The 6hπ level of CH⁶⁺ at R = 3 bohr

An electron in ℝ³ has H = −½Δ − 6/r_A − 1/r_B in atomic units, with A and B fixed 3 apart. In ξ = (r_A+r_B)/3 and η = (r_B−r_A)/3, 6hπ has axial angular momentum m = 1, no node in ξ and 4 nodes in η. We enclose the 6hπ eigenvalue E.

Bounds are rounded outwards (lower ones down, upper ones up). Gaps and percentages come from the printed numbers, unless stated otherwise.

At R = 0 the level is the 6h state of charge 7, at −49/72. 2pπ, 3dπ, 4fπ, 5gπ and 6hπ never cross, so at large R they end at −9/2 (n = 2 on A), −2 (n = 3 on A), −9/8 (n = 4 on A), −18/25 (n = 5 on A) and −1/2 (n = 6 on A), 6hπ with parabolic numbers n₁ = 0, n₂ = 4. The united-atom series −49/72 − (49/25740)R² estimates −0.6977, without proof.

With E = −(2/9)p², 2r_Ar_B(H−E) splits into
X = −∂(ξ²−1)∂ + 1/(ξ²−1) + p²(ξ²−1) − 21ξ on ξ > 1 and Y = −∂(1−η²)∂ + 1/(1−η²) + p²(1−η²) − 15η on |η| < 1.
Let α be X's lowest eigenvalue, and β Y's fifth. Both grow with p, and they cancel at the p of 6hπ. So any p and λ with α ≥ λ ≥ −β prove E ≥ −(2/9)p², and the reverse inequalities prove the reverse.

For a lower bound take p = 1.8 and λ = −32.4, and put ν = 21/2p = 35/6 and x = 3.6(ξ−1). Expand in Laguerre functions, f = √x e^(−x/2) Σ cₖLₖ⁽¹⁾(x), whose squared norms go as the binomials C(k+1,1). X is the diagonal 7.2(k+1) − ν(ν−1) − 21, plus D†D with D = x d/dx + x/2 − 29/6, minus 1.8/(x+7.2). D†D is a sum of squares that link neighbouring k. The last term is −1/4 plus more squares, since f²x/(x+7.2) is the minimum of (f−d)² + xd²/7.2 over a second series d with coefficients dₖ. Dropping the squares that reach k ≥ 3 can only lower X + 32.4. It leaves a diagonal tail ≥ 11.7 and this form, exact in the proof and rounded here:
−9.844c₀² − 5.289c₁² + 13.67c₂² + (4.333c₀ + 2c₁)² + 2(3.333c₁ + 3c₂)² + 0.25(c₀ − d₀)² + 0.5(c₁ − d₁)² + 0.75(c₂ − d₂)² + 0.06944(d₀ − d₁)² + 0.2083(d₁ − d₂)².
Gaussian elimination, here and below on the exact form, gives the pivots 0.319 (d₀), 8.99 (c₀), 0.762 (d₁), 12.8 (c₁), 0.900 (d₂), 0.852 (c₂). Each negative one counts an eigenvalue under λ, and with no negative pivot, α ≥ −32.4.

On series Σ (2l+1)uₗPₗ⁽¹⁾(η) of associated Legendre functions, Y − 32.4 has the form Σ C(l+1,2)[(2l+1)(l²+l−47.4)uₗ² + 15(l+2)(uₗ−uₗ₊₁)² + 3.24(l+2)(l+3)(uₗ−uₗ₊₂)²/(2l+3)]. Dropping the squares that reach l ≥ 9 leaves a tail ≥ 42.6 and this symmetric 8×8 band matrix:
l | diagonal | to l+1 | to l+2 | pivot
1 | −83.42 | −45 | −7.776 | −83.4
2 | −368.2 | −180 | −27.77 | −344
3 | −784.2 | −450 | −64.8 | −694
4 | −964.5 | −900 | −123.7 | −688
5 | −121.8 | −1575 | −209.4 | 957
6 | 3071 | −2520 | −326.6 | 984
7 | 10121 | −3780 | – | 1931
8 | 19162 | – | – | 7515
With 4 negative pivots, β ≥ 32.4 and E ≥ −(2/9)(1.8)² ≥ −0.720.

For an upper bound keep every square, but set the coefficients with k ≥ 3 or l ≥ 9 to zero, which can only raise α and β. At p = 1.75, λ = −32.5 and ν = 6, X + 32.5 gives
−11.75c₀² − 9.5c₁² + 6.75c₂² + (4.5c₀ + 2c₁)² + 2(3.5c₁ + 3c₂)² + 3(2.5c₂)² + 0.25(c₀ − d₀)² + 0.5(c₁ − d₁)² + 0.75(c₂ − d₂)² + 0.07143(d₀ − d₁)² + 0.2143(d₁ − d₂)² + 0.4286d₂²,
which is about −0.50 at (d₀, c₀, d₁, c₁, d₂, c₂) = (1, 2, −1, −2, 0, 1), so α < −32.5. Y − 32.5 gives Σ C(l+1,2)[(2l+1)(l²+l−47.5)uₗ² + 15(l+2)(uₗ−uₗ₊₁)² + 3.0625(l+2)(l+3)(uₗ−uₗ₊₂)²/(2l+3)]:
l | diagonal | to l+1 | to l+2 | pivot
1 | −84.15 | −45 | −7.35 | −84.2
2 | −371.3 | −180 | −26.25 | −347
3 | −792.4 | −450 | −61.25 | −702
4 | −981.8 | −900 | −116.9 | −708
5 | −153.4 | −1575 | −197.9 | 901
6 | 3019 | −2520 | −308.7 | 760
7 | 10522 | −3780 | – | −101
8 | 25121 | – | – | 265113
With 5 negative pivots, β < 32.5 and E < −0.680.

Keeping N Laguerre and L Legendre terms, and tuning p, gives these bounds on E. The spreads are the distances between the two bounds on α, and on β, at the true p.
N | L | α spread | β spread | lower | upper | gap/(−E) | time
0 | 0 | – | – | −2.42 | none | – | 7 ms
2 | 6 | 8 | 3 | −0.859 | −0.578 | 40% | 9 ms
3 | 8 | 1 | 0.06 | −0.717 | −0.683 | 4.9% | 9 ms
4 | 8 | 0.06 | 0.06 | −0.7008 | −0.6981 | 0.39% | 9 ms
5 | 10 | 0.0001 | 8×10⁻⁵ | −0.6988954 | −0.6988903 | 0.00073% | 10 ms
6 | 12 | 5×10⁻⁷ | 2×10⁻⁸ | −0.698892141 | −0.698892129 | 1.7×10⁻⁶% | 9 ms
The first row, with no squares, solves 4p + 10.5/p − 110.25/p² = 6.25. With long cuts but one whole group of squares omitted, the bound is −1.46 without 15(1−η) (109% too low), −0.970 without D†D (39% too low), −0.741 without p²(1−η²) (6.0% too low) and −0.7017 without the differences of the dₖ (0.40% too low). The estimate −0.6977 was 0.17% too high.

Uncertified, the eigenfunctions of X and Y for 6hπ have ⟨ξ⟩ = 3.059, ⟨ξ²⟩ = 10.16, ⟨η⟩ = −0.114 and ⟨η²⟩ = 0.488. So ⟨1/r_A⟩ = (2/3)(3.059 − 0.114)/(10.16 − 0.488) = 0.203, ⟨1/r_B⟩ = (2/3)(3.059 + 0.114)/(10.16 − 0.488) = 0.219. Their unrounded values give ⟨−½Δ⟩ = 0.738 and, by the virial theorem, dE/dR = −0.013.

Changing the number of ξ nodes from 0, cuts that reach a gap of 0.01% before rounding give:
level | ξ, η nodes | p | N | L | E
6hπ | 0, 4 | 1.8 | 5 | 9 | [−0.69895, −0.69888]
7hπ | 1, 4 | 1.5 | 6 | 9 | [−0.51155, −0.51150]
8hπ | 2, 4 | 1.3 | 8 | 9 | [−0.39052, −0.39050]
9hπ | 3, 4 | 1.2 | 12 | 9 | [−0.30787, −0.30786]
10hπ | 4, 4 | 1.1 | 18 | 9 | [−0.24893, −0.24892]
Written as −49/(2(n−δ)²), their midpoints have the quantum defects δ ≈ 0.079, 0.079, 0.079, 0.079 and 0.079.